The saturation field of a spin-(½, ½, ½, 1) Heisenberg strip with four sites, one square and two pentagons per cell

Each cell n ∈ ℤ has spins aₙ, bₙ, cₙ and dₙ of lengths ½, ½, ½ and 1 (ħ = 1), and

H = H₀ − h Sᶻ_total, with H₀ = Σₙ [1.5 (aₙ·bₙ + bₙ·cₙ) + aₙ·dₙ + aₙ·aₙ₊₁ + cₙ·aₙ₊₁ + dₙ·cₙ₊₁].

Bracket h_sat, the least h at which the polarized state is a ground state.

Upper bounds are rounded up.

The polarized state has ⟨H₀⟩ = 2 × 1.5 × 1/4 + 2 × 1/2 + 2 × 1/4 = 2.25 per cell. A magnon (one spin lowered by a step) of momentum k costs an eigenvalue of h + T, where the Hermitian matrix T has

T_aa = −3.25 + cos k, T_bb = −1.5, T_cc = −2.25, T_dd = −1, T_ab = 0.75, T_ac = 0.5 e^(−ik), T_ad = 0.5√2, T_bc = 0.75, T_bd = 0, T_cd = 0.5√2 e^(−ik).

With u = cos k, det(h + T) = h⁴ + uh³ − 8h³ − 4.75uh² + 20.1875h² + u²h + 6.625uh − 17.9375h − 1.5u² − 3.1875u + 4.6875. This is h(h − 3)(h − 1.25)(h − 2.75) at k = 0 and h⁴ − 9h³ + 24.9375h² − 23.5625h + 6.375 at k = π. Over all k, the largest root in h occurs at k = π. Below it a magnon lowers the energy, so h_sat ≥ h₁ ≈ 4.697918.

For each spin let ν = s − Sᶻ and β = S⁺/√(2s). Then, summing the quadratic form over sites, H = const + β†(h + T)β + V, with

V = Σₙ [1.5 [ν(aₙ)ν(bₙ) + ν(bₙ)ν(cₙ)] + ν(aₙ)ν(dₙ) + ν(aₙ)ν(aₙ₊₁) + ν(cₙ)ν(aₙ₊₁) + ν(dₙ)ν(cₙ₊₁) + (h − 1) ν(dₙ)(ν(dₙ) − 1)/2].

Every part is nonnegative at h₁, so h_sat = h₁ exactly.

For comparison, H is the sum of the translates of

K = (3/2) (a₂·b₂ + b₂·c₂) + a₂·d₂ + a₂·a₃ + c₂·a₃ + d₁·c₂ − h[(1/2) (aᶻ₂ + aᶻ₃ + dᶻ₁ + dᶻ₂) + bᶻ₂ + cᶻ₂],

whose polarized state lies below all its states with 1, 2, 3 and 4 magnons beyond h ≈ 5.554, 4.035, 2.985 and 2.334 respectively (no larger number needs more than the highest of these), so h_sat ≤ 5.554. Adding to K the best terms that cancel between translates gives 4.69792.

With coupling g on aₙ·dₙ + aₙ·aₙ₊₁ + cₙ·aₙ₊₁ + dₙ·cₙ₊₁, the cluster a₁…d₂ confirms each h₁ as h_sat to 0.00001:

g | h₁ | reached at
−1 | (1 + √241)/8 ≈ 2.0655 | k = 0
0.25 | 2.5848 | k = π
0.5 | 3.1330 | k = π
1.5 | 6.4692 | k = π
2 | 8.2920 | k = π
3 | 11.9839 | k = π